Slowest relaxation of a stirred mixture of 3 species

N particles react by
2A ⇌ 2B, k = 8 forward, 2 back
2A ⇌ B + C, k = 12 forward, 2 back
A + B ⇌ 2C, k = 9 forward, 2 back
A + C ⇌ 2B, k = 4 forward, 3 back
A + C ⇌ 2C, k = 3 forward, 1 back
2B ⇌ 2C, k = 18 forward, 8 back
at rates k·nn′/N, or k·n(n − 1)/N for like reactants. Bound the master equation's least nonzero decay rate Δ, over all compositions, as N → ∞.

All bounds are rounded outwards (lower ones down, upper ones up). The percentage width comes from the printed bounds.

Write dp/dt = −Hp/N. Detailed balance holds at A:B:C = 1:2:3, so H is similar to a sum of positive terms hᵢⱼ, one for each pair of particles. Two particles: H = [[40,0,0,−4,−2,0], [0,9,0,0,0,−4], [0,0,7,−6,0,−2], [−16,0,−4,46,0,−16], [−24,0,0,0,2,0], [0,−9,−3,−36,0,22]] on AA,AB,AC,BB,BC,CC. So a pair term has norm at most 63.252.

Upper bounds. The fractions obey a′ = −40a² − 9ab − 7ac + 7b² + 4bc + 3c², b′ = 28a² − 9ab + 8ac − 46b² − 2bc + 18c², c′ = 12a² + 18ab − ac + 39b² − 2bc − 21c². Near an equilibrium, linear observables are eigenfunctions up to an error of order 1/√N, so each nonzero eigenvalue x of the linearized dynamics is at least Δ. Its matrix is minus the Jacobian. For example, by composition A:B:C,
1:2:3 has [[119,−31,−19], [−62,199,−112], [−57,−168,131]]/6, x(6x² − 449x + 7253) = 0, so Δ ≤ 23.5902.

Lower bounds. H² sums products of pair terms that coincide (≥ 0), share one particle (T) or are disjoint (R ≥ 0). If T + tR ≥ κH for n particles and some fixed t, averaging over the n-subsets of N particles gives T + tR(n − 3)/(N − 3) ≥ κH(N − 2)/(n − 2). For large N the left side is at most H², so Δ ≥ κ/(n − 2). For n = 3, κ is the least generalized eigenvalue away from the zero mode. On the class of connected states on which H acts:
AAA,AAB,AAC,ABB,ABC,ACC,BBB,BBC,BCC,CCC: H = [[120,0,0,−4,−2,0,0,0,0,0], [0,58,0,0,0,−4,−12,−4,0,0], [0,0,54,−6,0,−2,0,−4,−4,0], [−48,0,−8,64,0,−16,0,0,−4,0], [−72,0,0,0,18,0,−18,0,−2,−12], [0,−18,−6,−36,0,36,0,−6,0,−6], [0,−16,0,0,−4,0,138,0,−16,0], [0,−24,−16,0,0,−8,0,50,0,−48], [0,0,−24,−18,−3,0,−108,0,26,0], [0,0,0,0,−9,−6,0,−36,0,66]], T = [[9600,0,0,−392,−192,0,36,0,20,24], [0,1778,64,0,32,−220,−1320,−240,128,216], [0,96,1266,−318,12,−122,432,−60,−128,12], [−4704,0,−424,1970,64,−504,0,128,−204,96], [−6912,192,48,192,406,48,−1854,288,162,−636], [0,−990,−366,−1134,36,780,216,42,168,−438], [288,−1760,384,0,−412,64,12696,0,−1536,48], [0,−1440,−240,384,288,56,0,1552,0,−2280], [1080,1152,−768,−918,243,336,−10368,0,1372,36], [648,972,36,216,−477,−438,162,−1710,18,2922]], κ = −7.317
That proves nothing.

Lower bounds on Δ as n grows. Knabe's version uses only the n-particle gap ε and the pair term's norm, and the other columns are κ/(n − 2):
n | largest matrix | gap ε of H ≥ | Knabe (ε − 63.252)/(n − 2) | t = 0 | t = 1 | t = 100 | seconds
3 | 10 | 11.78 | none | fails (≈ −7.3) | fails (≈ −7.3) | fails (≈ −7.3) | 0.02
4 | 15 | 25.62 | none | 1.14 | 4.96 | 23.25 | 0.03
5 | 21 | 43.82 | none | 4.66 | 9.92 | 23.48 | 0.03
7 | 36 | 94.07 | 6.1636 | 6.81 | 16.2 | 23.539 | 0.03
10 | 66 | 200.5 | 17.156 | 7.82 | 21.1 | 23.561 | 0.05
15 | 136 | 319.5 | 19.7 | 8.42 | 22.0 | 23.573 | 0.09
25 | 351 | 556.1 | 21.4 | 8.83 | 22.75 | 23.5812 | 0.6

So 23.5812 ≤ Δ ≤ 23.5902, a width of 0.038% of the upper bound. A worst state (uncertified) at n = 25, t = 100 has mean composition 19:32:49%, against 17:33:50% for the best equilibrium above.